Weighted clusters for the spin-1/2 Heisenberg model on the doubly decorated simple cubic lattice, J = (1, 0.2)

Spins 1/2 sit on the infinite simple cubic lattice with two extra sites in a row on every bond. Its 3D cell has seven sites (A, B1 to B6), and B2(−1,0,0) is B2 shifted by (−1,0,0) cells. Each cell's nine bonds form two symmetry classes:
class 1, J₁ = 1: A–B1, A–B2, A–B3, A–B4, A–B5, A–B6 (making six-arm stars)
class 2, J₂ = 0.2: B1–B2(−1,0,0), B3–B5(0,0,1), B4–B6(0,−1,0) (making dimers)
H = Σ J Sᵢ·Sⱼ counts each bond once, with ħ = 1. Bound the ground-state energy per site, e.

Bounds are rounded outwards (lower ones down, upper ones up). Gaps and percentages come from the printed numbers.

Let c₁, c₂ be the means of ⟨S·S⟩ over each class. Then e = (6/7)c₁ + (3/35)c₂. Adding angular momenta shows c₁ + c₂ ≥ −1 on a two-arm star (B1, A, B2(−1,0,0)) and 6c₁ ≥ −2 on a six-arm star (A, B1, B2, B3, B4, B5, B6). Multiplying by 3/35 and 9/70 and summing gives e ≥ −0.3429.

Any state bounds e from above. These repeat a unit along the given cell vectors, perhaps with commuting or disjoint gates on top, so that interval arithmetic can evaluate them on the infinite lattice.
optimized unit | repeated by | e ≤
14 unentangled spins | (1,1,0) (1,0,1) (0,1,1) | −0.2357
14 spins with 18 commuting gates exp(−iθSᶻSᶻ), one a bond, in local axes | (1,1,0) (1,0,1) (0,1,1) | −0.3074
one 14-site cluster | (1,1,0) (1,0,1) (0,1,1) | −0.3061
two 14-site clusters joined by four 4-site and six 2-site gates | (1,0,1) (1,0,−1) (0,2,0) | −0.3098

For Anderson's cluster bound, spread one cell's total couplings, 6 for c₁ and 0.6 for c₂, over the matching terms in a cluster, to make an operator W. Averaged over its symmetry copies, ⟨W⟩ = 7e in the ground state, so e ≥ λ/7 for its lowest eigenvalue λ. The weights can be tuned, and other terms added with weights that cancel over equivalent places, since neither changes that average. These are six of 40 clusters tried with tuned weights, each the best trade-off of bound and simplicity in its size range, except V, picked as a weaker contrast:
I, A with two of its six neighbours and two further sites: A, B1, B2, B1(1,0,0), B2(−1,0,0)
II, A with its six neighbours and one further site: A, B1, B2, B1(1,0,0), B3, B4, B5, B6
III, A with its six neighbours and four further sites: A, B1, B2, B3, B4, B5, B6, B3(0,0,−1), B4(0,1,0), B5(0,0,1), B6(0,−1,0)
IV, A with its six neighbours and six further sites: A, B1, B2, B3, B4, B5, B6, B1(1,0,0), B2(−1,0,0), B3(0,0,−1), B4(0,1,0), B5(0,0,1), B6(0,−1,0)
V, a class-1 bond with its six neighbours and five further sites: A, B1, B2, B2(−1,0,0), A(−1,0,0), B1(1,0,0), A(1,0,0), B1(−1,0,0), B2(1,0,0), B3, B4, B5, B6
VI, A with its six neighbours and eight further sites: A, B1, B2, B1(1,0,0), B2(−1,0,0), B3, B4, B5, B6, A(−1,0,0), B3(0,0,−1), B4(0,1,0), B5(0,0,1), B6(0,−1,0), A(1,0,0)

The table has certified lower bounds on e, with the number of free weights in brackets. The gap is from a row's best bound to the best trial state's energy, relative to that energy's magnitude, 0.3098.
cluster | sites | bonds by class | equal weights | tuned weights | added pair terms | added four-site terms | gap | seconds
I | 5 | 2+2 | −0.4584 | none free | none free | none free | 48% | <0.1
II | 8 | 6+1 | −0.3311 | −0.3282 (2) | −0.3191 (5) | −0.3190 (21) | 3.0% | 0.2
III | 11 | 6+4 | −0.3208 | −0.3205 (1) | −0.3184 (4) | −0.3180 (40) | 2.6% | 0.8
IV | 13 | 6+6 | −0.3175 | none free | none free | none free | 2.5% | 0.2
V | 13 | 10+2 | −0.3745 | −0.3218 (3) | −0.3172 (9) | −0.3171 (36) | 2.4% | 6
VI | 15 | 8+6 | −0.3985 | −0.3172 (3) | −0.3167 (12) | not run | 2.2% | 4
On VI, tuned weights close 92% of the gap from −0.3985 and added pair terms 0.56%.

Number the sites of IV from 1 to 13. Equal weights put 1 for c₁ on 1–2, 1–3, 1–4, 1–5, 1–6, 1–7; 0.1 for c₂ on 2–9, 3–8, 4–12, 5–13, 6–10, 7–11. For total Sᶻ = 1/2, 3/2, 5/2, 7/2, 9/2, W's lowest levels are −2.2220, −2.1857, −2.1285, −2.0533, −1.9623, and no other sector goes below the least of them. Interval Cholesky factorization proves W ≥ −2.2221, so e ≥ −0.3175.

The best lower bound is the table's entry for VI with added pair terms, whose certificate isn't printed. So −0.3167 ≤ e ≤ −0.3098, which is 0.0741 to 0.0810 below the unentangled state's −0.2357. Quantum Monte Carlo on 1512 sites at temperature 1/40 gives an uncertified −0.3108 ± 0.0001, 86% of the way from the lower bound to the upper.
uncertified mean | optimum of cluster VI | best trial state | difference × coefficient in e
c₁ | −0.3285 | −0.3281 | 0.0003
c₂ | −0.4103 | −0.3341 | 0.0065
The last column adds up to 0.0068, which differs from cluster VI's gap of 0.0069 owing to rounding.

Reusing cluster IV, without added terms, at other values of J₂ gives these bounds, beside its uncertified means:
J₂ | e ≥ | c₁ | c₂
−0.4 | −0.3267 | −0.33 | 0.24
−0.2 | −0.3062 | −0.33 | 0.24
0 | −0.2858 | −0.33 | −0.02
0.4 | −0.3571 | −0.32 | −0.50
0.6 | −0.4023 | −0.30 | −0.55
1 | −0.5025 | −0.28 | −0.61
Used as a trial state at another J₂, the original ground state has energy e + ((3/7)c₂)(J₂ − 0.2), which can't be below that row's bound. Since e ≤ −0.3098, J₂ = 0.6 gives c₂ ≥ (−0.4023 + 0.3098)/(6/35) ≥ −0.540 and J₂ = 0 gives c₂ ≤ (−0.2858 + 0.3098)/(−3/35) ≤ −0.280.